A local energy with a node for a quartic-plus-sextic potential on the half-line

(a) A particle on the half-line x > 0, with ψ(0) = 0, has H = −d²/dx² + V with V = 2x⁶ + x⁴/4 (ħ²/2m = 1). E₀ < E₁ < … are its levels. Bound the excited level E₁.
(b) As in (a), with V = 2x⁶ + x⁴.
(c) As in (a), with V = 2x⁶ + 9x⁴.

Bounds are rounded outwards (lower ones down, upper ones up). Gaps and percentages come from the rounded numbers as printed.

(a) Writing ψ = xf(x) makes f a radial function in 3 dimensions, with ∇²f = f″ + 2f′/x and weight x².

Let ξ = P exp(−∫W dx) have one node in x > 0. States that vanish at ξ's node form a subspace of codimension one, on which Barta's argument works on each side, so E₁ ≥ inf U with U = Hξ/ξ = V + div W − W² + (2WP′ − ∇²P)/P and div W = W′ + 2W/x. W is chosen to cancel the pole, and primes mean d/dx.

Take P = x² − 1/2 and W = 3x. Then
  2WP′ − ∇²P = 12x² − 6 = 12(x² − 1/2)
  V + div W − W² = 2x⁶ + x⁴/4 − 9x² + 9
  U = 2x⁶ + x⁴/4 − 9x² + 21
  U − 14 = 2x⁶ + x⁴/4 − 9x² + 7 = (x² − 6/5)²(2x² + 83/20) + (9/10)(x² − 16/15)² ≥ 0
so E₁ ≥ 14.

Upper bound. The eigenvalues of H on any two-dimensional subspace, its Ritz values, lie above E₀ and E₁ in turn. Take φ = e^(−7x²/4) and the orthogonal χ = (x² − 3/7)φ. Matrix elements are taken as (g, Hh) = ∫(g′h′ + Vgh). Averaging over the normalized φ², ⟨xⁿ⁺²⟩/⟨xⁿ⟩ = (n + 3)/7, so ⟨x²⟩ = 3/7, ⟨x⁴⟩ = 15/49, ⟨x⁶⟩ = 15/49, ⟨x⁸⟩ = 135/343 and ⟨x¹⁰⟩ = 1485/2401. Then
  (φ, Hφ) = ⟨2x⁶ + x⁴/4 + 49x²/4⟩ = 30/49 + 15/196 + 21/4 = 291/49
  (φ, Hχ) = ⟨2x⁸ − 17x⁶/28 + 85x⁴/7 − 49x²/4⟩ = 270/343 − 255/1372 + 1275/343 − 21/4 = −639/686
  (χ, Hχ) = ⟨2x¹⁰ − 41x⁸/28 + 2431x⁶/196 − 4793x⁴/196 + 49x²/4⟩ = 2970/2401 − 5535/9604 + 36465/9604 − 71895/9604 + 21/4 = 762/343
  ‖χ‖² = ⟨x⁴ − 6x²/7 + 9/49⟩ = 15/49 − 18/49 + 9/49 = 6/49
The Ritz values solve (E − 291/49)(E − 127/7) = 136107/19208, so E₀ ≤ 590/49 − √((299/49)² + 136107/19208) < 5.4 and E₁ ≤ 590/49 + √((299/49)² + 136107/19208) < 18.7.

So 14.0 ≤ E₁ ≤ 18.7, a gap of 37% of the spacing E₁ − E₀ (12.8). Numerically (uncertified) E₁ ≈ 18.09. On the same scale the lower bound misses it by 32%, and the upper by 4.8%.

(b) Take P = x² − 1/2 and W = 3x. Then
  2WP′ − ∇²P = 12x² − 6 = 12(x² − 1/2)
  V + div W − W² = 2x⁶ + x⁴ − 9x² + 9
  U = 2x⁶ + x⁴ − 9x² + 21
  U − 119/8 = 2x⁶ + x⁴ − 9x² + 49/8 = (x² − 1)²(2x² + 3) + 2(x² − 5/4)² ≥ 0
so E₁ ≥ 119/8 > 14.8.

Upper bound. Take φ = e^(−7x²/4) and the orthogonal χ = (x² − 3/7)φ. Averaging over the normalized φ², ⟨xⁿ⁺²⟩/⟨xⁿ⟩ = (n + 3)/7, so ⟨x²⟩ = 3/7, ⟨x⁴⟩ = 15/49, ⟨x⁶⟩ = 15/49, ⟨x⁸⟩ = 135/343 and ⟨x¹⁰⟩ = 1485/2401. Then
  (φ, Hφ) = ⟨2x⁶ + x⁴ + 49x²/4⟩ = 30/49 + 15/49 + 21/4 = 1209/196
  (φ, Hχ) = ⟨2x⁸ + x⁶/7 + 331x⁴/28 − 49x²/4⟩ = 270/343 + 15/343 + 4965/1372 − 21/4 = −549/686
  (χ, Hχ) = ⟨2x¹⁰ − 5x⁸/7 + 2305x⁶/196 − 2383x⁴/98 + 49x²/4⟩ = 2970/2401 − 675/2401 + 34575/9604 − 35745/4802 + 21/4 = 11343/4802
  ‖χ‖² = ⟨x⁴ − 6x²/7 + 9/49⟩ = 15/49 − 18/49 + 9/49 = 6/49
The Ritz values solve (E − 1209/196)(E − 3781/196) = 100467/19208, so E₀ ≤ 2495/196 − √((643/98)² + 100467/19208) < 5.8 and E₁ ≤ 2495/196 + √((643/98)² + 100467/19208) < 19.7.

So 14.8 ≤ E₁ ≤ 19.7, a gap of 37% of the spacing E₁ − E₀ (13.3). Numerically (uncertified) E₁ ≈ 19.01. On the same scale the lower bound misses it by 32%, and the upper by 5.2%.

(c) Take P = x² − 1/3 and W = 9x/2. Then
  2WP′ − ∇²P = 18x² − 6 = 18(x² − 1/3)
  V + div W − W² = 2x⁶ + 9x⁴ − 81x²/4 + 27/2
  U = 2x⁶ + 9x⁴ − 81x²/4 + 63/2
  U − 22 = 2x⁶ + 9x⁴ − 81x²/4 + 19/2 = (x² − 7/8)²(2x² + 197/16) + (3/16)(x² − 5/8)² ≥ 0
so E₁ ≥ 22.

Upper bound. Take φ = e^(−5x²/2) and the orthogonal χ = (x² − 3/10)φ. Averaging over the normalized φ², ⟨xⁿ⁺²⟩/⟨xⁿ⟩ = (n + 3)/10, so ⟨x²⟩ = 3/10, ⟨x⁴⟩ = 3/20, ⟨x⁶⟩ = 21/200, ⟨x⁸⟩ = 189/2000 and ⟨x¹⁰⟩ = 2079/20000. Then
  (φ, Hφ) = ⟨2x⁶ + 9x⁴ + 25x²⟩ = 21/100 + 27/20 + 15/2 = 453/50
  (φ, Hχ) = ⟨2x⁸ + 42x⁶/5 + 223x⁴/10 − 35x²/2⟩ = 189/1000 + 441/500 + 669/200 − 21/4 = −417/500
  (χ, Hχ) = ⟨2x¹⁰ + 39x⁸/5 + 989x⁶/50 − 3419x⁴/100 + 49x²/4⟩ = 2079/10000 + 7371/10000 + 20769/10000 − 10257/2000 + 147/40 = 3921/2500
  ‖χ‖² = ⟨x⁴ − 3x²/5 + 9/100⟩ = 3/20 − 9/50 + 9/100 = 3/50
The Ritz values solve (E − 453/50)(E − 1307/50) = 57963/5000, so E₀ ≤ 88/5 − √((427/50)² + 57963/5000) < 8.5 and E₁ ≤ 88/5 + √((427/50)² + 57963/5000) < 26.8.

So 22.0 ≤ E₁ ≤ 26.8, a gap of 27% of the spacing E₁ − E₀ (17.9). Numerically (uncertified) E₁ ≈ 26.29. On the same scale the lower bound misses it by 24%, and the upper by 2.8%.